Lower bounds from smaller clusters, for charges (+3, +3, −2, −4) of masses (3, 3, 1.5, 1) in a plane

Four point charges move in a continuous plane, with H = Σ pᵢ²/2mᵢ + Σᵢ<ⱼ qᵢqⱼ/rᵢⱼ and ħ = 1. Particles 1 to 4 have charges +3, +3, −2, −4 and masses 3, 3, 1.5, 1. E is the bottom of the spectrum, at zero total momentum, with identical particles symmetric in space. Labels such as 13 name groups of particles. Bound E by splitting H.

Bounds are rounded outwards (lower ones down, upper ones up), with each ν in the sums over pairs rounded down. Gaps, and percentages of them, come from the printed numbers.

If H is split into pieces, E is at least the sum of their ground energies. An attraction −g/r with kinetic energy νk²/2, where the momentum k is conjugate to the separation, has the ground energy −2g²/ν. An isolated pair has ν = 1/mᵢ + 1/mⱼ:
attracting pairs | g | ν | energy alone
13, 23 | 6 | 1 | −72
14, 24 | 12 | 4/3 | −216

Drop the repulsions (12, 34) and divide each particle's kinetic energy equally among its attractions. Rounded down, the pairs get ν₁₃ = ν₂₃ = 0.5; ν₁₄ = ν₂₄ = 2/3, so E ≥ −2[2 × 36/0.5 + 2 × 144/(2/3)] = −1152.0. Better, particle 1 gives 0.17 to 13 and 0.83 to 14; 2 gives 0.17 to 23 and 0.83 to 24; 3 gives 0.5 to 13 and 0.5 to 23; 4 gives 0.5 to 14 and 0.5 to 24. Then ν₁₃ = ν₂₃ = 0.39; ν₁₄ = ν₂₄ = 0.7766, and E ≥ −2[2 × 36/0.39 + 2 × 144/0.7766] ≥ −1111.0.

At zero total momentum p₁ can be eliminated, and any combination Σcₙpₙ with cⱼ − cᵢ = 1 (and c₁ = 0) is conjugate to the separation of i and j. A semidefinite program picks
k₁₃ = 0.357p₂ + p₃ + 0.231p₄, ν₁₃ = 0.608
k₁₄ = 0.498p₂ + 0.323p₃ + p₄, ν₁₄ = 1.03
k₂₃ = −0.357p₂ + 0.643p₃ − 0.126p₄, ν₂₃ = 0.608
k₂₄ = −0.498p₂ − 0.175p₃ + 0.502p₄, ν₂₄ = 1.03
To three decimals, Σνk² is 0.666p₂² + 0.998p₃² + 1.332p₄² + 0.666p₂·p₃ + 0.666p₂·p₄ + 0.667p₃·p₄, and twice the kinetic energy is 0.667p₂² + p₃² + 1.333p₄² + 0.667p₂·p₃ + 0.667p₂·p₄ + 0.667p₃·p₄. Unrounded, the latter minus the former is positive semidefinite. So E ≥ −2[2 × 36/0.608 + 2 × 144/1.03] ≥ −796.1.

A triple can also keep part of a repulsion. Each takes a positive part of the kinetic form, which fixes its three ν (rounded here, with their shares of the isolated values; the rest of each is spent in triples that lack that pair). Its energy is at least inf (hφ)/φ for its Hamiltonian h and any φ > 0 (Barta). Here log φ is a polynomial of 255 terms in compactified distances, and Bernstein expansions verify the infimum. With optimized shares:
134 (and likewise 234): potential −4.8/r₁₃ − 2.88/r₁₄ + 4/r₃₄, with ν₁₃ = 0.6095 (61%), ν₁₄ = 0.2855 (21%), ν₃₄ = 0.1939 (12%). Its pair 13 alone would have −75.60, and the triple is above −76.84.
123: potential −1.2/r₁₃ − 1.2/r₂₃ + 0.63/r₁₂, with ν₁₃ = 0.2164 (22%), ν₂₃ = 0.2164 (22%), ν₁₂ = 0.0164 (2.5%). Its pair 13 alone would have −13.31, and the triple is above −23.48.
124: potential −9.12/r₁₄ − 9.12/r₂₄ + 8.37/r₁₂, with ν₁₄ = 1.025 (77%), ν₂₄ = 1.025 (77%), ν₁₂ = 0.182 (27%). Its pair 14 alone would have −162.3, and the triple is above −208.38.
So E ≥ −2 × 76.84 − 23.48 − 208.38 ≥ −385.6.

From above, 200 correlated Gaussians give E ≤ −341.1, in ball arithmetic. Relative to that energy:
pieces | E ≥ | gap | seconds
pairs, equal shares | −1152.0 | 238% | –
pairs, tuned shares | −1111.0 | 226% | –
pairs, mixed momenta | −796.1 | 133% | 0.02
triples | −385.6 | 13% | 130
Thus −385.6 ≤ E ≤ −341.1, from the row for triples. Triples close 90% of the gap that pairs leave.

The rest is uncertified. The triples' own trial energies add up to −381.5, so up to about 9.2% of their gap comes from bounding them, and the rest from the splitting. With the repulsions dropped, the best triples would give about −755. In the Gaussian state the repulsion is 141 (12) and 106 (34), or 54% of the pairs' gap of 455.0. Each triple's mean in that state exceeds its bound. The last column is the loss, relative to |E|, of the best splitting without that triple and its copies.
triple | mean | excess, over all copies | loss without it
134 (×2) | −62.26 | 29.16 | 34%
123 | −19.54 | 3.94 | under 0.5%
124 | −197.08 | 11.30 | 47%

The relaxations' optimal ⟨1/r⟩, beside the Gaussian state's:
pairs | coupling | pairs' optimum | triples' optimum | Gaussians
12 | +9 | dropped | 14 | 15.7
13, 23 | −6 | 39.5 | 23 | 18.7
14, 24 | −12 | 46.6 | 29 | 29.4
34 | +8 | dropped | 11 | 13.2